An electron around a charged core in a spherical shell with a Robin wall: local-energy bounds

In effective atomic units, H = −½∇² − 1/r⁴ − 1/r acts in the 3D continuum region 1 < r < 3, with ψ = 0 at r = 1 and ∂ψ/∂r = 0.25ψ at r = 3. The core's polarizability is 2. Bound E, the second level with ℓ = 1, from both sides. Levels are counted within that sector.

Bounds, including intermediate ones, are rounded outwards (lower ones down, upper ones up). Gaps and shortfalls come from the printed numbers.

Since −1/r⁴ − 1/r ≥ −2, and the second level without it is at least 2.788, E ≥ 0.7880.

Put r = 1 + 2x and write the radial function as f(x)/r. On 0 < x < 1,
  Hf = [−(1 + 8x + 24x² + 32x³ + 16x⁴)f″ − (8 + 16x + 64x² + 64x³)f]/(8 + 64x + 192x² + 256x³ + 128x⁴).
The boundary conditions are f(0) = 0 and f′(1) = (7/6)f(1). Any such f with one simple node and a bounded local energy e = Hf/f is the second eigenfunction of H − e, with eigenvalue 0, so E lies between the extremes of e. The node is put at x = 5/7. For e to stay finite, f needs f″(0) = 0 and f″(5/7) = 0.

Degree 5 allows:
  f = x(5 − 7x)(25 + 35x − 69x² + 21x³) = 125x − 590x³ + 588x⁴ − 147x⁵,
  f′ = 125 − 1770x² + 2352x³ − 735x⁴,
  f″ = −3540x + 7056x² − 2940x³,
  (8 + 64x + 192x² + 256x³ + 128x⁴)·Hf = 2540x + 19264x² + 28172x³ − 35808x⁴ − 69064x⁵ − 16336x⁶ + 18816x⁷ + 9408x⁸,
  e = (127 + 1141x + 3006x² + 2418x³ − 68x⁴ − 912x⁵ − 336x⁶)/(50 + 470x + 1622x² + 2218x³ + 64x⁴ − 2288x⁵ − 864x⁶ + 672x⁷).
Expand both polynomials in x^j(1 − x)^(7 − j):
j | numerator | denominator | ratio
0 | 127 | 50 | 2.540
1 | 2030 | 820 | 2.476
2 | 12519 | 5492 | 2.279
3 | 39008 | 19128 | 2.039
4 | 66929 | 36306 | 1.843
5 | 63234 | 35532 | 1.780
6 | 30073 | 14904 | 2.018
7 | 5376 | 1944 | 2.765
The denominators are positive, so f has no other zero and e is a weighted mean of the ratios. Rows 5 and 7, rounded outwards, prove 1.779 ≤ E ≤ 2.766.

The next level in the sector is Δ ≈ 4.92 higher. Polynomials that share a numerical solution's node, near x = 0.6999, are fitted to flatten e about its energy. Checked exactly, they give:
degree | lower | upper | gap/Δ | seconds
7 | 2.06 | 2.20 | 0.028 | 0.01
9 | 2.129 | 2.140 | 0.0022 | 0.02
11 | 2.1344 | 2.1357 | 2.6e-4 | 0.03
13 | 2.13499 | 2.13512 | 2.6e-5 | 0.04
16 | 2.1350583 | 2.1350607 | 4.9e-7 | 0.07

At E ≈ 2.135 the eigenfunction's series begins x − 4.18x³ + 4x⁴ − 7.56x⁵, and f/125 begins x − 4.72x³ + 4.70x⁴ − 1.18x⁵. The printed f of degree 5 has ⟨r⟩ ≈ 1.951, against 1.993 for the eigenfunction (both uncertified). Its bounds are 0.20 Δ apart, while its mean energy is only 0.0015 Δ below E (from unrounded values). With the node held at 5/7, the fit of degree 16 gives only 1.99 ≤ E ≤ 2.53, a gap of 0.11 Δ. The comparison bound falls short of the best upper bound by 0.27 Δ (potential's minimum).

Local-energy bounds on the lowest level at four values of ℓ:
ℓ | lower | upper
0 | −0.5148 | −0.5147
1 | −0.3367 | −0.3366
2 | 0.0061 | 0.0062
3 | 0.4962 | 0.4963
So E lies above the lowest levels of ℓ = 0, 1, 2 and 3.